Consistent marginals for the spin-3/2 XYZ chain with rhombic anisotropy

Each site n ∈ ℤ has a spin Sₙ of length 3/2 (ħ = 1), and

H = Σₙ [−SˣₙSˣₙ₊₁ − 0.25 [SʸₙSʸₙ₊₁ + (Sˣₙ)² − (Sʸₙ)²] − 1.5 SᶻₙSᶻₙ₊₁].

Bound the ground-state energy per site, e, by requiring a cluster's density matrix to look translation invariant.

Gaps and percentages come from the printed, rounded numbers, unless stated otherwise.

On S₁S₂S₃, sharing each term equally among its copies gives

K = −(1/2) (Sˣ₁Sˣ₂ + Sˣ₂Sˣ₃) − (1/8) (Sʸ₁Sʸ₂ + Sʸ₂Sʸ₃) − (3/4) (Sᶻ₁Sᶻ₂ + Sᶻ₂Sᶻ₃) − (1/12) [(Sˣ₁)² − (Sʸ₁)² + (Sˣ₂)² − (Sʸ₂)² + (Sˣ₃)² − (Sʸ₃)²],

whose translates add up to H. The sectors of K begin at −3.51413 for even parity of the number of steps down from all spins up and −3.51413 for odd. So e ≥ −3.5142 (bounds are verified and rounded outwards). Averaged over translations, the true state has the same reduced density matrix (marginal) on S₁S₂ and S₂S₃, and minimizing ⟨K⟩ under that condition raises the bound to −3.4983. To see what matters, each row below requires one more operator to have the same mean on all its copies in the cluster. Each was picked for its gain and simplicity, from up to 13 tried at that step. Any last rows that gained almost nothing are left out.

operator | copies' means in the previous optimal density matrix | e ≥ | part of the full gain so far | lost if only this row is dropped (from unrounded values)
(Sᶻₙ)² | 2.136, 2.106, 2.136 | −3.5094 | 30% | 25%
(Sˣₙ)² − (Sʸₙ)² | 0.47, 0.28, 0.47 | −3.5002 | 88% | 1%
(Sᶻₙ)²(Sˣₙ₊₁)² | 2.014, 2.026 | −3.4999 | 90% | 4%
(Sˣₙ)²(Sᶻₙ₊₁)² | 2.027, 2.014 | −3.4993 | 94% | 4%

The multipliers of these conditions add terms that cancel between translates. Rounded, they give the certificate

K′ = −0.5 Sˣ₁Sˣ₂ − 0.5 Sˣ₂Sˣ₃ − 0.125 Sʸ₁Sʸ₂ − 0.125 Sʸ₂Sʸ₃ − 0.75 Sᶻ₁Sᶻ₂ − 0.75 Sᶻ₂Sᶻ₃ − 0.15 [(Sˣ₁)² − (Sʸ₁)²] + 0.05 [(Sˣ₂)² − (Sʸ₂)²] − 0.15 [(Sˣ₃)² − (Sʸ₃)²] + 0.45 (Sᶻ₁)² − 0.9 (Sᶻ₂)² + 0.45 (Sᶻ₃)² − 0.1 (Sᶻ₁)²(Sˣ₂)² + 0.1 (Sᶻ₂)²(Sˣ₃)² + 0.1 (Sˣ₁)²(Sᶻ₂)² − 0.1 (Sˣ₂)²(Sᶻ₃)².

The sectors of K′ begin at −3.49953 for even parity and −3.49953 for odd. So e ≥ −3.4996. The last row's −3.4993 uses the multipliers before rounding, and the full −3.4983 uses all the conditions, in separate certificates.

Matrix-product states of bond dimension χ give e ≤ −3.466 (χ = 2) and −3.468 (χ = 4 to 32). The best product state found has −3.3958, so the correlation energy is about 0.0722. The table's three lower bounds impose no condition, equal means for the terms of H, and equal marginals. The gap from the third to −3.468 is given relative to the correlation energy.

cluster | states | no condition | terms of H | marginals | gap | time
S₁S₂ | 16 | −3.674 | −3.674 | −3.674 | 285% | 0.3 s
S₁S₂S₃ | 64 | −3.5142 | −3.512 | −3.4983 | 42% | 0.03 s
S₁…S₄ | 256 | −3.4998 | −3.481 | −3.480 | 17% | 0.7 s

Hence −3.480 ≤ e ≤ −3.468. The lower bound comes from the marginals on S₁…S₄, by a separate certificate that is not printed. On S₁…S₄, operators outside H close 8% of the gap left at −3.481.

uncertified mean | optimum on 3 spins | on 4 | trial state
SˣₙSˣₙ₊₁ | 0.363 | 0.285 | 0.211
SʸₙSʸₙ₊₁ | −0.173 | −0.148 | −0.130
SᶻₙSᶻₙ₊₁ | 2.059 | 2.100 | 2.147
(Sˣₙ)² − (Sʸₙ)² | 0.364 | 0.322 | 0.275
(Sᶻₙ)² | 2.122 | 2.154 | 2.186
(Sᶻₙ)²(Sˣₙ₊₁)² | 2.017 | 2.002 | 1.979
(Sˣₙ)²(Sᶻₙ₊₁)² | 2.017 | 2.002 | 1.979

The optimum has entropy 1.00 bits on S₁S₂S₃ but 1.32 on S₁S₂, a drop that no translation-invariant state can have. On S₁…S₄ the drop is 1.2 bits.

With coefficient g on O = (Sˣₙ)² − (Sʸₙ)², equal marginals within S₁S₂S₃ and freshly optimized trial states with χ ≤ 16 give:

g | e ≥ | e ≤ | product state | gap | ⟨O⟩ at the optimum | in the trial state
−0.125 | −3.462 | −3.439 | −3.380 | 39% | 0.231 | 0.175
−0.25 | −3.4983 | −3.468 | −3.3958 | 42% | 0.364 | 0.275
−0.375 | −3.554 | −3.508 | −3.422 | 53% | 0.526 | 0.380
−0.5 | −3.631 | −3.563 | −3.458 | 65% | 0.710 | 0.491
−0.75 | −3.856 | −3.717 | −3.561 | 89% | 1.080 | 0.767